Extended Bose–Hubbard model on the square–octagon lattice at filling 1

Each site of the infinite square–octagon lattice (the 4.8.8 tiling, whose squares are joined by link bonds) holds any number of bosons, n = b†b. A site has 2 square bonds and 1 link bond.
H = −Σ_square K_ij − ½ Σ_link K_ij + (3/2) Σ_square n_i n_j + ¾ Σ_link n_i n_j + Σ u_i, with K_ij = b_i†b_j + h.c. and u = 2n(n − 1).
Bound e, the lowest energy per site at mean density ⟨n⟩ = 1.

Bounds and percentage ranges are rounded outwards (lower ends down, upper ends up). Gaps and other percentages come from the printed numbers.

Anderson's bound writes H as a sum of overlapping cluster Hamiltonians h, each at least its lowest level. A chemical potential handles the density: replacing u by v = u − 1.4n shifts e by −1.4. Each h conserves N = Σ n, so small N can be diagonalized (levels at or near the minimum are rounded down, to certified floors). For the tail of large N, h is bounded by a sum of one-site floors, since ±K_ij ≤ n_i + n_j, and n_i n_j ≥ 0.
A square bond has h = −K₁₂ + (3/2)n₁n₂ + 0.4(v₁ + v₂). On |1, 1⟩, |2, 0⟩ (symmetrized) it is [0.38, −2; −2, 0.48]. For N = 0…4 the lowest levels are 0, −1.56, −1.5707, −0.032, 3.056. For whole n the floor is 0.8n² − 2.36n ≥ 1.6n − 4.72 on each end, so h ≥ 1.6N − 9.44, which is at least −1.44 from N = 5 on.
A link bond has 1/2 times the h of a square bond.
So e ≥ 1.4 − 1.5707 + 1/2 × (−0.7854) ≥ −0.564.

For the star of bonds around a site, let h be 0.71u − 2.29n at the centre, plus the mean of 0.26u − 1.14n − K + 1.5n n_centre over its 2 square neighbours, plus 0.03u − 0.22n − 0.25K + 0.375n n_centre for its link neighbour. For N = 0…6 the lowest levels are 0, −2.567, −3.299, −3.4786, −3.4785, −3.393, −3.238, and none is below −3.022 from there to N = 22. For whole n the floor is 1.42n² − 4.96n ≥ n − 6.24 on the centre, 0.26n² − 1.33n ≥ n − 5.16 on each of 2 tips and 0.06n² − 0.53n ≥ n − 9.75 on one tip, so h ≥ N − 26.31, which is at least −3.31 from N = 23 on. The stars add up to H with u replaced by u − 3.65n, so e ≥ 3.65 − 3.4786 ≥ 0.171.

Trial states bound e from above. The best Gutzwiller product of one-site states that was found has probabilities P(0), P(1), … ≈ 0.221, 0.574, 0.188, 0.016, 0.001, <0.001, … with |⟨b⟩| = 0.92. From its unrounded amplitudes, on-site energy 0.957, neighbours' interaction 1.875 and hopping −2.125 give e ≤ 0.707. Products of clusters of 2 sites, holding 1/2 of the square bonds, give 0.580. Those of 4 sites, holding all the square bonds, give 0.419.

In the table, a cluster's bonds first have equal weights within a class, each with its share of its ends. Then each u, n, K_ij and n_i n_j gets its own weight. The chemical potential is optimized for every entry. Sectors up to the listed N (lower for a row's smaller clusters) are certified one by one, on symmetric states, which hold the lowest level by Perron–Frobenius. A double star is a bond and every bond that touches it. 'With all neighbours' adds every adjacent site, and all bonds among them. An asterisk means that the tail's floor is reached, so a higher N could do better. Gaps from the reweighted bounds to 0.419 are relative to T = 2.18, the size of the hopping energy in the cluster product.
clusters | sites | N ≤ | states in the largest sector | e ≥ (equal) | e ≥ (reweighted) | gap | seconds
bonds | 2, 2 | 24 | 13 | −0.564 | −0.564 | 45% | 0.2
stars | 4 | 21 | 1078 | 0.124 | 0.171* | 11% | 2
4-rings + link bonds | 4, 2 | 13 | 84 | −0.050 | −0.050 | 22% | 0.2
double stars | 6, 6 | 23 | 49140 | 0.186 | 0.237* | 8.3% | 29
bonds with all neighbours | 6, 6 | 23 | 49140 | 0.207 | 0.255* | 7.5% | 31

For the bonds with all neighbours, leaving the weights of n, of u or of the bonds unoptimized gives 0.243, 0.223 or 0.220. With all weights free, also making equivalent sites agree on every P(n) up to n = 4 gives 0.269. Thus 0.269 ≤ e ≤ 0.419, and the Gutzwiller bound is too high by 13% to 21% of T.

With the hopping scaled by s, using reweighted stars:
s | e ≥ | Gutzwiller e ≤ | its largest |⟨b⟩|
1/4 | 1.721 | 1.875 | 0
1/2 | 1.288 (limited by the tail) | 1.659 | 0.78
3/4 | 0.748 (limited by the tail) | 1.218 | 0.88
5/4 | −0.419 (limited by the tail) | 0.162 | 0.94
3/2 | −1.019 (limited by the tail) | −0.402 | 0.96
2 | −2.235 (limited by the tail) | −1.565 | 0.97
As e is concave in s, the true hopping energy at s = 1 is at least (−2.235 − 0.419)/1 = −2.654 and at most (0.419 − 1.288)/0.5 = −1.738.